Second-order bounds on the dipole moment μ_z of HOMg

HOMg is linear, in the order H–O–Mg along z. It has O–H = 0.96 Å and O–Mg = 1.78 Å. Ĥ is the Coulomb Hamiltonian of 9 electrons (12 more are frozen) in 9 orbitals: 5σ² 6σ² 2π⁴ 7σ¹ of Hartree–Fock (ROHF) in cc-pVDZ, and the 4 virtual combinations closest to the ANO-RCC-MB space. Its rounded integrals define a finite-basis problem, not the continuum one. Energies are in Eh, with totals counted from E(ROHF) = −275.079 Eh. The spin-averaged Fock levels are 5σ −1.214 (78% on O), 6σ −0.602 (75% on O), 2π −0.420 (96% on O), 7σ −0.115 (99% on Mg), 3π 0.115 (96% on Mg), 8σ 0.250 (83% on Mg) and 9σ 0.681 (62% on H). Percentages are uncertified weights of orbitals on atoms and, below, of vectors in excitations i → a of the ROHF determinant (only the largest are listed).

ψ is the lowest of 2308 ²A₁ states (in C₂v), and A is the dipole moment μ_z, Σqz over all charges q, about the centre of nuclear charge (in D). Operators are projected on these states. Enclose ⟨A⟩ in ψ with a width quadratic in the error of the trial states φ: configuration interaction truncated by excitation rank. A sharp floor under the second level may be used. Bounds are rounded outwards. Widths are taken from the printed bounds; other table entries, intermediate steps and diagnostics use unrounded values.

As exceptions, shares of the width and ratios quoted in the text come from the printed numbers. The bound s on the sine of φ's angle to ψ is rounded up.

The one-electron matrix of A has the rounded eigenvalues −9.29, −4.01 (×2), 0.15, 2.93, 4.62 (×2), 6.07, 9.99, and the frozen electrons add −29.49. Filling the unrounded ones from either end with 5 up spins and 4 down spins gives A₋ = −60.9 ≤ A ≤ A₊ = 24.1. The second ²A₁ level (91% 2π → 3π), rounded down, is β = 0.191. A verified Cholesky factorization of Ĥ − β plus a rank-one term proves that only ψ lies below it (this step needs the whole matrix, and is not timed below). Let E and a be the means in φ, r = (Ĥ − E)φ, σ = ‖r‖ and f = (A − a)φ. By Temple and Eckart, the sine of φ's angle to ψ is at most s = σ/√(σ² + (β − E)²).

For x ⊥ φ, subtracting [Ĥ, |x⟩⟨φ| − |φ⟩⟨x|] from A leaves ⟨A⟩ unchanged since ψ is an eigenstate (the hypervirial theorem). In φ, the mean becomes a′ = a − 2⟨r, x⟩ and the spread ρ = ‖f − Kx‖, where K is Ĥ − E projected off φ. Splitting ψ along and across φ then puts ⟨A⟩ between a′ ∓ 2sρ + s²(A∓ − a′ ∓ 2σ‖x‖), and solving Kx ≈ f removes the term linear in s.

CISDTQ5 has E = −0.0407 and σ = 0.002484, so s = 0.002484/√(0.002484² + 0.2317²) ≈ 0.0108. It has a = 0.3768, ‖f‖ = 5.593 and ⟨r, f⟩ = −2.33×10⁻⁵. On f, K has mean 0.45431 and root mean square 0.52422, so the best multiple is x = (0.45431/0.52422²) f = 1.65 f, with ρ = 5.593×√(1 − (0.45431/0.52422)²) ≈ 2.79. With x minimizing ρ among m vectors f, Kf, …:
m | ms | ρ | ‖x‖ | a′ | 2sρ | lower | upper
0 | – | 5.59 | 0 | 0.3768 | 0.120 | 0.24 | 0.50
1 | 30 | 2.79 | 9.25 | 0.3769 | 0.0598 | 0.31 | 0.44
2 | 57 | 1.65 | 12.8 | 0.3764 | 0.0353 | 0.334 | 0.415
4 | 94 | 0.819 | 14.6 | 0.3770 | 0.0176 | 0.352 | 0.398
8 | 140 | 0.247 | 15.4 | 0.3769 | 0.00530 | 0.364 | 0.385
16 | 220 | 0.0223 | 15.5 | 0.3769 | 0.000478 | 0.369 | 0.381
32 | 360 | 0.000143 | 15.5 | 0.3769 | 3.06×10⁻⁶ | 0.3698 | 0.3797

At m = 16 the bounds are 0.3769 − 0.000478 − 0.000115×(61.28 + 0.077) and 0.3769 + 0.000478 + 0.000115×(23.72 + 0.077). The two terms in ρ are then 8.0% of the width, against 92% at m = 0. The last x is 48% 7σ → 8σ, 34% 2π → 3π and 5.2% 6σ → 9σ, and its largest contributions to a′ − a are 1.7×10⁻⁵ (6σ² 2π³ 7σ → 3π³ 8σ 9σ²), 8.1×10⁻⁶ (5σ 6σ² 2π² 7σ → 3π² 8σ² 9σ²) and 8.1×10⁻⁶ (5σ 6σ 2π³ 7σ → 3π³ 8σ² 9σ).

Diagonalization gives 0.37686, from which these errors are counted. Each row uses the first m within 15% of its best width, and the last column divides its width by 0.473, the distance from ROHF's 0.850 to the uncertified true 0.377 (A₋ or A₊ marks a bound no better than that):
φ | dimension | σ | s | error of a | of the last a′ | width at m = 0 | m used | lower | upper | relative width
ROHF | 1 | 0.265 | 0.812 | 0.47 | 0.070 | 73 | 0 | −49 | A₊ | 150
CIS | 17 | 0.265 | 0.812 | 0.46 | 0.063 | 73 | 0 | −49 | A₊ | 150
CISD | 139 | 0.0749 | 0.310 | −0.0095 | 0.010 | 16 | 8 | −6.0 | 3.1 | 19
CISDT | 571 | 0.0384 | 0.164 | 0.015 | 0.0013 | 6.0 | 8 | −1.4 | 1.2 | 5.5
CISDTQ | 1345 | 0.0161 | 0.0693 | 0.00065 | 0.00023 | 2.0 | 16 | 0.07 | 0.50 | 0.91
CISDTQ5 | 1989 | 0.00248 | 0.0108 | −2.9×10⁻⁵ | 4.3×10⁻⁶ | 0.26 | 16 | 0.369 | 0.381 | 0.025
CISDTQ56 | 2251 | 0.000398 | 0.00172 | 2.1×10⁻⁶ | 7.7×10⁻⁸ | 0.040 | 32 | 0.37668 | 0.37694 | 0.00055

For ROHF and CIS the commutator gains less than 15%. From CIS to CISDTQ56, s falls 470-fold, the plain width 1800-fold and the corrected one 280000-fold. The ROHF value, 0.849542, is first excluded by CISDTQ, and CISDTQ56 proves that correlation in this space lowers ⟨A⟩ by 0.47260 to 0.47287 D. ⟨A⟩ is positive, as CISDTQ is the first to prove, so that the H end is the negative one. Of the uncertified shift, −0.473, changes of occupation (chiefly 6σ −0.022, 2π −0.031, 3π +0.030, 8σ +0.010 and 9σ +0.023) supply −0.207. The other −0.266 is off-diagonal, A_pq times the density matrix, with its largest terms from 2π–3π (4×1.22×(−0.0660) ≈ −0.32) and 7σ–8σ (2×3.36×0.0187 ≈ 0.13).

Changing O–Mg from 1.78 Å, with new orbitals, CISDTQ56 gives:
O–Mg | ROHF | range | s | m | ρ | a′ | lower | upper
1.50 Å | −0.37 | [−53.5, 21.5] | 0.0017 | 32 | 4.4×10⁻⁵ | −0.64853 | −0.64868 | −0.64847
2.10 Å | 2.57 | [−69.3, 27.2] | 0.0016 | 32 | 0.00040 | 1.81319 | 1.81300 | 1.81326
2.40 Å | 4.42 | [−78, 30] | 0.0018 | 32 | 0.00099 | 3.25779 | 3.25755 | 3.25788
2.80 Å | 7.03 | [−88, 34] | 0.0037 | 32 | 0.0094 | 4.9574 | 4.9561 | 4.9579

So ⟨A⟩ rises at each step from 1.50 Å to 2.80 Å, and it has opposite signs at 1.50 Å and 1.78 Å.